A strict-correlation bound on the ground state of three electrons hopping on 10 sites of a simple cubic lattice

A finite lattice model has three spin-polarized electrons, at most one per site. The sites are A (1,1,0), B (1,0,1), C (0,1,1), D (1,1,1), E (2,1,1), F (1,0,2), G (0,1,2), H (1,1,2), J (2,1,2), K (1,2,2). The Coulomb pair energy 60/r is rounded to w = 60, 42, 35, 30, 27 at squared distances r² = 1, 2, 3, 4, 5. A trap 18r² around D gives the rounded site energies v = A 18, B 18, C 18, D 0, E 18, F 36, G 36, H 18, J 36, K 36. With n_i counting the particles on site i, the Hamiltonian is Ĥ = T + Σ v_i n_i + W, where W is the total repulsion and T hops with amplitude −t = −5 along the bonds AD, BD, BF, CD, CG, DE, DH, EJ, FH, GH, HJ, HK. E₀ is its lowest eigenvalue.

Bounds are rounded outwards (lower ones down, upper ones up). Gaps come from the printed numbers.

The pair energies are
   B  C  D  E  F  G  H  J  K
A 42 42 60 42 27 27 30 27 27
B    42 60 42 60 35 42 35 27
C       60 30 35 60 42 27 35
D          60 42 42 60 42 42
E             35 27 42 60 35
F                42 60 42 30
G                   60 30 42
H                      60 60
J                         42

Upper bounds. Without hopping, a best configuration (list of occupied sites) is ABH, with repulsion 42 + 30 + 42 = 114 and site energy 54, so E₀ ≤ 168. A trial vector from diagonalizing 120 states gives E₀ ≤ 153.44, with ⟨n⟩ = A 0.89, B 0.04, C 0.52, D 0.12, E 0.52, F 0.02, G 0.33, H 0.22, J 0.33, K 0.02 (rounding makes them total 3.01). Gaps are relative to the 14.56 that hopping gains.

Lower bounds. For any potential u, Ĥ = (T + Σ (v_i + u_i) n_i) + (W − Σ u_i n_i). The first part describes free fermions, and is at least the sum of its lowest filled levels, which are rounded down here. The second is classical, and is at least its minimum over the 120 configurations.
1. Take u = 0. The filled levels sum to −5.68 + 14.50 + 16.70 = 25.52. The classical minimum is 84, at AFK (tied with AGJ). So E₀ ≥ 109.52 (gap 302%).
2. Take u = −v, which leaves bare hopping. The filled levels sum to −14.57 − 6.00 − 5.00 = −25.57. The classical minimum is 114 + 54 = 168, at ABH (tied with ABK, ACE, ACH, ACJ, AEG, AEH, BCE and CEH). So E₀ ≥ 142.43 (gap 76%).
3. Take the mean field of the trial occupations, Σ_{j≠i} w_ij ⟨n_j⟩, rounded and shifted: u = (0, 44, 23, 83, 23, 31, 22, 43, 22, 30). The filled levels sum to 17.59 + 38.24 + 39.63 = 95.46. The classical minimum is 114 − 144 = −30, at DFK. So E₀ ≥ 65.46 (gap 604%).
4. Maximize over u, which is Kohn–Sham theory with the strictly correlated functional, and round: u = (13.5, 15.5, 14.5, 45, 14.5, 2, 1, 18, 1, 0). The filled levels sum to 22.46 + 29.26 + 29.62 = 81.34. The classical minimum is 114 − 47 = 67, at ABH (tied with ABK, ACJ, AEG, CEH, DFK and DGJ). So E₀ ≥ 148.34 (gap 35%).

Before u is rounded, mixtures of the free ground states and of the classical minima share one density, A 0.46, B 0.08, C 0.54, D 0.19, E 0.54, F 0.14, G 0.24, H 0.43, J 0.24, K 0.14 (uncertified). The gap of 5.10 has two sources: the trial vector lies 2.18 above step 4's sum of levels and 2.92 above its classical minimum. Eight of the vector's likeliest configurations are
configuration | repulsion W | Σu | W − Σu above its minimum | probability
ACJ | 42 + 27 + 27 = 96 | 29 | 0 | 0.180
AEG | 42 + 27 + 27 = 96 | 29 | 0 | 0.180
ACE | 42 + 42 + 30 = 114 | 42.5 | 4.5 | 0.159
ACH | 42 + 30 + 42 = 114 | 46 | 1 | 0.092
AEH | 42 + 30 + 42 = 114 | 46 | 1 | 0.092
AGJ | 27 + 27 + 30 = 84 | 15.5 | 1.5 | 0.082
CDJ | 60 + 27 + 42 = 129 | 60.5 | 1.5 | 0.019
DEG | 60 + 42 + 27 = 129 | 60.5 | 1.5 | 0.019

Changing the hopping, with u optimized anew and each gap relative to that hopping's gain:
t | E₀ ≥, with u = 0 | E₀ ≥, best u | E₀ ≤ | gap
1 | 119.4 | 164.87 | 165.95 | 53%
3 | 115.7 | 157.22 | 160.36 | 41%
5 | 109.5 | 148.34 | 153.44 | 35%
10 | 88.9 | 124.13 | 132.98 | 25%
30 | −8.4 | 22.87 | 36.95 | 11%
100 | −364.1 | −334.56 | −318.13 | 3.4%